A Schur complement for the Ising model in a tilted field on a tetrahedron

The bonds ⟨ij⟩ are 1–2, 1–3, 1–4, 2–3, 2–4, 3–4. With Pauli matrices, H = Σ J ZᵢZⱼ − Σ h Xᵢ − Σ b Zᵢ. Enclose the lowest eigenvalue E₀ for
  (a) J = −1; h = 2; b = 1
  (b) J = −2; h = 2; b = 3
  (c) J = 1; h = 1; b = 2
  (d) J = −2; h = 4; b = 1

Bounds, including intermediate ones, are rounded outwards (lower ones down, upper ones up). Percentages come from the rounded numbers as printed.

(a) No off-diagonal element is positive, so by Perron–Frobenius some ground state is nonnegative and has every symmetry. Up to the site permutations (1 2 3 4) and (1 2), the amplitudes (with their weights) are ψ₁ on ↑↑↑↑ (1), ψ₂ on ↓↑↑↑ (4), ψ₃ on ↓↓↑↑ (6), ψ₄ on ↓↓↓↑ (4), ψ₅ on ↓↓↓↓ (1). The weight w counts the configurations that share an amplitude. H is symmetric for the squared norm Σ wψ², and ⟨H⟩ = Σ wψ(Hψ)/Σ wψ². On the amplitudes, H acts as
  (Hψ)₁ = −10ψ₁ − 8ψ₂
  (Hψ)₂ = −2ψ₁ − 2ψ₂ − 6ψ₃
  (Hψ)₃ = −4ψ₂ + 2ψ₃ − 4ψ₄
  (Hψ)₄ = −6ψ₃ + 2ψ₄ − 2ψ₅
  (Hψ)₅ = −8ψ₄ − 2ψ₅

Single out ψ₁, which has the lowest diagonal entry. Call its index a, and write Hₐₖ for the coefficient of ψₖ in (Hψ)ₐ. The block Q of the other amplitudes has no positive off-diagonal element. So for any positive vector u, it exceeds the diagonal matrix of the ratios dₖ = (Qu)ₖ/uₖ by a sum of squares. Eliminating those amplitudes then proves H ≥ E, if E is below every dₖ and Σₖ HₐₖHₖₐ/(dₖ − E) ≤ Hₐₐ − E. With u = (1, …, 1) the ratios are −8, −6, −6, −10, and E = −13.2 passes:
  16/(−8 + 13.2) ≤ 3.0770 ≤ −10 + 13.2 = 3.2.

With u = (2, 1, 1, 1) the ratios are −5, −10, −6, −10, and E = −12.22 passes:
  16/(−5 + 12.22) ≤ 2.2161 ≤ −10 + 12.22 = 2.22.

For an upper bound, ψ = (24, 6, 2, 1, 1) has Hψ = (−288, −72, −24, −12, −10) and ⟨H⟩ = (−6912 − 1728 − 288 − 48 − 10)/(576 + 144 + 24 + 4 + 1) = −8986/749 ≤ −11.9973. Second-order perturbation theory, Hₐₐ − Σₖ HₐₖHₖₐ/(Hₖₖ − Hₐₐ), gives −10 − 2 = −12, within the bounds.

Hence −12.22 ≤ E₀ ≤ −11.9973, a gap of 11% of the trial energy's depth below the best unsymmetrized configuration (at −10). Numerically (uncertified) E₀ ≈ −11.9979, so the lower bound has over 99% of the slack.

(b) Now
  (Hψ)₁ = −24ψ₁ − 8ψ₂
  (Hψ)₂ = −2ψ₁ − 6ψ₂ − 6ψ₃
  (Hψ)₃ = −4ψ₂ + 4ψ₃ − 4ψ₄
  (Hψ)₄ = −6ψ₃ + 6ψ₄ − 2ψ₅
  (Hψ)₅ = −8ψ₄

Single out ψ₁. With u = (1, …, 1) the ratios are −12, −4, −2, −8, and E = −25.22 passes:
  16/(−12 + 25.22) ≤ 1.2103 ≤ −24 + 25.22 = 1.22.

With u = (4, 1, 1, 1) the ratios are −15/2, −16, −2, −8, and E = −24.92 passes:
  16/(−15/2 + 24.92) ≤ 0.9185 ≤ −24 + 24.92 = 0.92.

For an upper bound, ψ = (19, 2, 0, 0, 0) has Hψ = (−472, −50, −8, 0, 0) and ⟨H⟩ = (−8968 − 400)/(361 + 16) = −9368/377 ≤ −24.8488. Second-order perturbation theory gives −24 − 8/9 ≈ −24.889, within the bounds.

Hence −24.92 ≤ E₀ ≤ −24.8488, a gap of 8.4% of the trial energy's depth below the best unsymmetrized configuration (at −24). Numerically E₀ ≈ −24.8873, so the upper bound has 54% of the slack.

(c) Now
  (Hψ)₁ = −2ψ₁ − 4ψ₂
  (Hψ)₂ = −ψ₁ − 4ψ₂ − 3ψ₃
  (Hψ)₃ = −2ψ₂ − 2ψ₃ − 2ψ₄
  (Hψ)₄ = −3ψ₃ + 4ψ₄ − ψ₅
  (Hψ)₅ = −4ψ₄ + 14ψ₅

Single out ψ₂. With u = (1, …, 1) the ratios are −2, −4, 0, 10, and E = −6.9 passes:
  4/(−2 + 6.9) + 6/(−4 + 6.9) ≤ 2.8853 ≤ −4 + 6.9 = 2.9.

With u = (10, 6, 2, 1) the ratios are −2, −8/3, −11/2, 6, and E = −6.48 passes:
  4/(−2 + 6.48) + 6/(−8/3 + 6.48) ≤ 2.4663 ≤ −4 + 6.48 = 2.48.

For an upper bound, ψ = (17, 19, 10, 3, 1) has Hψ = (−110, −123, −64, −19, 2) and ⟨H⟩ = (−1870 − 9348 − 3840 − 228 + 2)/(289 + 1444 + 600 + 36 + 1) = −7642/1185 ≤ −6.4489. Second-order perturbation theory gives −4 − 2 − 3 = −9, provably too low.

Hence −6.48 ≤ E₀ ≤ −6.4489, a gap of 1.3% of the trial energy's depth below the best unsymmetrized configuration (at −4). Numerically E₀ ≈ −6.4508, so the lower bound has 94% of the slack.

(d) Now
  (Hψ)₁ = −16ψ₁ − 16ψ₂
  (Hψ)₂ = −4ψ₁ − 2ψ₂ − 12ψ₃
  (Hψ)₃ = −8ψ₂ + 4ψ₃ − 8ψ₄
  (Hψ)₄ = −12ψ₃ + 2ψ₄ − 4ψ₅
  (Hψ)₅ = −16ψ₄ − 8ψ₅

Single out ψ₁. With u = (2, 1, 1, 2) the ratios are −8, −20, −18, −16, and E = −20.95 passes:
  64/(−8 + 20.95) ≤ 4.9421 ≤ −16 + 20.95 = 4.95.

With u = (9, 4, 3, 4) the ratios are −22/3, −20, −58/3, −20, and E = −20.77 passes:
  64/(−22/3 + 20.77) ≤ 4.7631 ≤ −16 + 20.77 = 4.77.

For an upper bound, ψ = (24, 7, 3, 2, 2) has Hψ = (−496, −146, −60, −40, −48) and ⟨H⟩ = (−11904 − 4088 − 1080 − 320 − 96)/(576 + 196 + 54 + 16 + 4) = −8744/423 ≤ −20.6713. Second-order perturbation theory gives −16 − 32/7 ≈ −20.571, provably too high.

Hence −20.77 ≤ E₀ ≤ −20.6713, a gap of 2.1% of the trial energy's depth below the best unsymmetrized configuration (at −16). Numerically E₀ ≈ −20.6767, so the lower bound has 95% of the slack.